The saturation field of a Heisenberg magnet on an infinite decorated chain of three sites per cell

Site i has spin sᵢ and spin vector Sᵢ (ħ = 1). H is the sum of h over all shifts of the site numbers by multiples of 3. When −BΣᵢ Sᵢᶻ is added, the fully polarized state is a ground state exactly when B ≥ B*. Enclose B* for
  (a) h = S₁·S₃ + S₁·S₅ + S₂·S₃ + S₂·S₄ + S₂·S₆ + S₃·S₄, with spin 5/2 on sites 1 and 2; 1/2 on site 3
  (b) h = 3S₁·S₃ + 2S₁·S₅ + S₂·S₃ + 2S₂·S₄ + 2S₂·S₆ + 3S₃·S₄, with all spins 1
  (c) h = 2S₁·S₃ + 3S₁·S₅ + S₂·S₃ + 3S₂·S₄ + 2S₂·S₆ + S₃·S₄, with spin 1/2 on sites 1 and 3; 3/2 on site 2
  (d) h = 2S₁·S₃ + 2S₁·S₅ + S₂·S₃ + 2S₂·S₄ + 2S₂·S₆ + S₃·S₄, with all spins 1/2

Bounds are rounded outwards (lower ones down, upper ones up). Percentages come from the rounded numbers as printed.

(a) Put nᵢ = sᵢ − Sᵢᶻ ≥ 0 and let J be the couplings. Counted from the polarized state, the energy is Σ Jnᵢnⱼ + Σ (B − Σⱼ Jsⱼ)nᵢ plus the transverse exchange. With |A|² = A†A, that exchange is the cross part of W/2, where
  W = |S₁⁺ + S₅⁺|² + (4/13)|S₂⁺ + S₃⁺|² + (4/13)|S₃⁺ + S₄⁺|² + (9/26)|S₂⁺ + 2S₃⁺ + S₄⁺|² + (1/26)|S₂⁺ + S₄⁺ + 2S₆⁺|² + (2/13)|2S₂⁺ + 2S₄⁺ + 3S₆⁺|² + translates.
The rest of W is Σ κᵢSᵢ⁻Sᵢ⁺, and Sᵢ⁻Sᵢ⁺ = nᵢ(2sᵢ + 1 − nᵢ) ≤ 2sᵢnᵢ. Both W and Σ Jnᵢnⱼ are nonnegative and can be dropped. So no number of flips lowers the energy once B ≥ Σⱼ Jsⱼ + κᵢsᵢ at every site:
site | Σⱼ Jsⱼ | κᵢ | field
1 | 6 | 1 + 4/13 + 9/26 + 1/26 + 8/13 = 30/13 | 153/13
2 | 6 | 1 + 4/13 + 9/26 + 1/26 + 8/13 = 30/13 | 153/13
3 | 10 | 4/13 + 4/13 + 18/13 + 2/13 + 18/13 = 46/13 | 153/13
So B* ≤ 153/13.

One magnon, made by Σ uᵢSᵢ⁻, lowers the energy if B < Σ Jsᵢsⱼ(uᵢ − uⱼ)²/Σ sᵢuᵢ². With u = (1, 1, 0), changing sign from cell to cell,
  B* ≥ [5·1² + (25/2)·2²]/[5·1²] = 11.

Hence 11 ≤ B* ≤ 11.7693, a gap of 7.0% of the lower bound.

(b) Now
  W = (5/3)|S₁⁺ + S₃⁺|² + (2/3)|S₁⁺ + 3S₅⁺|² + (7/3)|S₃⁺ + S₄⁺|² + (1/9)|3S₂⁺ + 3S₃⁺ + 2S₄⁺|² + (2/9)|3S₂⁺ + 2S₄⁺ + 3S₆⁺|² + translates.
It is enough that B reach these fields:
site | Σⱼ Jsⱼ | κᵢ | field
1 | 10 | 5/3 + 2/3 + 7/3 + 4/9 + 8/9 = 6 | 16
2 | 7 | 6 + 1 + 2 = 9 | 16
3 | 9 | 5/3 + 7/3 + 1 + 2 = 7 | 16
So B* ≤ 16.

With u = (5, −1, −4) in every cell,
  B* ≥ [6·9² + 4·6² + 3·3²]/[5² + 1² + 4²] = 219/14 ≥ 15.6428.

Hence 15.6428 ≤ B* ≤ 16, a gap of 2.3% of the lower bound.

(c) Now
  W = 3|S₁⁺ + S₅⁺|² + |S₂⁺ + S₃⁺ + S₄⁺|² + 2|S₂⁺ + S₄⁺ + S₆⁺|² + translates.
It is enough that B reach these fields:
site | Σⱼ Jsⱼ | κᵢ | field
1 | 21/2 | 3 + 1 + 2 = 6 | 27/2
2 | 9/2 | 3 + 1 + 2 = 6 | 27/2
3 | 6 | 1 + 2 = 3 | 15/2
So B* ≤ 27/2.

With u = (3, −1, 0) in every cell,
  B* ≥ [(3/4)·3² + (9/2)·4² + (9/4)·1²]/[(1/2)·3² + (3/2)·1²] = 27/2 = 13.5. The bounds meet, so B* = 27/2 = 13.5.

(d) Now
  W = 2|S₁⁺ + S₅⁺|² + |S₂⁺ + S₃⁺ + S₄⁺|² + |S₂⁺ + S₄⁺ + 2S₆⁺|² + translates.
It is enough that B reach these fields:
site | Σⱼ Jsⱼ | κᵢ | field
1 | 7/2 | 2 + 1 + 1 = 4 | 11/2
2 | 7/2 | 2 + 1 + 1 = 4 | 11/2
3 | 3 | 1 + 4 = 5 | 11/2
So B* ≤ 11/2.

With u = (1, −1, 0) in every cell,
  B* ≥ [(3/2)·1² + 2²]/[1²] = 11/2 = 5.5. The bounds meet, so B* = 11/2 = 5.5.